Anisotropic three-photon Rabi model with a Kerr term: fifth level of a sector

A doublet (σz = ±1, σ₊ = σ₋† = |↑⟩⟨↓|) couples to an untruncated oscillator a. In units of a's quantum,
H = a†a + 1.5σz + 0.25a†²a² + 0.1(a³σ₊ + a†³σ₋) + 0.2(a†³σ₊ + a³σ₋).
Enclose the fifth-lowest eigenvalue E among the states that H connects to |1,↓⟩ (one quantum).

Bounds are rounded outwards (lower ones down, upper ones up). Gaps and percentage errors come from the printed numbers.

a³σ₊ annihilates |1,↓⟩, and a†³σ₊ and a†³σ₋ alternately generate |1,↓⟩, |4,↑⟩, |7,↓⟩, |10,↑⟩, |13,↓⟩, …. In this chain d(n) = ⟨n|H|n⟩ and β(n) = ⟨n−1|H|n⟩², counting sites from 0.
|6j+1,↓⟩: d(2j) = (6j+1) − 1.5 + 0.25(6j+1)(6j) = 9j² + 7.5j − 0.5, β(2j) = 0.01(6j+1)(6j)(6j−1).
|6j+4,↑⟩: d(2j+1) = (6j+4) + 1.5 + 0.25(6j+4)(6j+3) = 9j² + 16.5j + 8.5, β(2j+1) = 0.04(6j+4)(6j+3)(6j+2).
Thus d = −0.5, 8.5, 16, 34, 50.5, 77.5, 103, 139, … and β = 0, 0.96, 2.1, 28.8, 17.16, 134.4, 58.14, 369.6, ….

For any weight q > 0, a link can lower the energy by at most qψ(n)² + (β/q)ψ(n−1)², by a completed square. So H ≥ diag R, with R(n) = d(n) − q(n) − β(n+1)/q(n+1) and q(0) = 0. For the tail, q(2j) = 0.1(6j+1)(6j) and q(2j+1) = 0.1(6j+4)(6j+3) give
R(2j) = 9j² + 7.5j − 0.5 − 0.1(6j+1)(6j) − 0.4(6j+2) = 5.4j² + 4.5j − 1.3,
R(2j+1) = 9j² + 16.5j + 8.5 − 0.1(6j+4)(6j+3) − 0.1(6j+5) = 5.4j² + 11.7j + 6.8.
Beyond site 7, R(n) ≥ R(8) = 103.1 ≥ x = 47.27, so there the pivots of H − x, eliminated inwards by p(n) = d(n) − x − β(n+1)/p(n+1), are at least q(n). From q(8) = 60, rounding down:
p(7): 91.73 − 138/60 → 89.43
p(6): 55.73 − 369.6/89.43 → 51.597
p(5): 30.23 − 58.14/51.597 → 29.103
p(4): 3.23 − 134.4/29.103 → −1.389
p(3): −13.27 + 17.16/1.389 → −0.916
p(2): −31.27 + 28.8/0.916 → 0.171
p(1): −38.77 − 2.1/0.171 → −51.051
p(0): −47.77 + 0.96/51.051 → −47.752
With four negative pivots, Sylvester's law of inertia allows at most four levels below x, so E ≥ 47.27.

Cutting the chain after site 7 can only raise each level (Ritz). At x = 47.273, rounding up:
p(7): 91.727 → 91.727
p(6): 55.727 − 369.6/91.727 → 51.698
p(5): 30.227 − 58.14/51.698 → 29.103
p(4): 3.227 − 134.4/29.103 → −1.391
p(3): −13.273 + 17.16/1.391 → −0.936
p(2): −31.273 + 28.8/0.936 → −0.503
p(1): −38.773 + 2.1/0.503 → −34.598
p(0): −47.773 + 0.96/34.598 → −47.745
Five are negative, so E < 47.273.

Likewise, with more digits and enough sites to converge, for levels 1 to 6:
level | uncoupled | lower | upper
1 | −0.5 | −0.6070 | −0.6069
2 | 8.5 | 8.2896 | 8.2897
3 | 16 | 14.7961 | 14.7962
4 | 34 | 34.2691 | 34.2692
5 | 50.5 | 47.2714 | 47.2715
6 | 77.5 | 78.9936 | 78.9937
Levels 2 and 3 stay at least 6.50 apart.

Levels 4 to 6 have the mean spacing D ≈ 22.4. Each row is a separate certificate, whose pivots keep more digits than the worked ones.
last site kept | lower (pivots) | upper (chain cut there) | gap/D | time
4 | 46.39 | 51.53 | 0.23 | 6 ms
5 | 47.19 | 47.41 | 0.0098 | 6 ms
6 | 47.259 | 47.282 | 0.0010 | 6 ms
7 | 47.27134 | 47.27163 | 1.3e-5 | 7 ms
8 | 47.271480 | 47.271493 | 5.8e-7 | 7 ms
9 | 47.271487609 | 47.271487700 | 4.1e-9 | 7 ms

The uncertified eigenvector's largest weights are 78.2% on |13,↓⟩, 12.4% on |16,↑⟩ and 8.8% on |10,↑⟩, with ⟨a†a⟩ ≈ 13.1 and ⟨σz⟩ ≈ −0.575. Second-order perturbation theory about site 4 gives 50.5 + 17.16/16.5 − 134.4/27 ≈ 46.562, which is too low by 3.2% of D.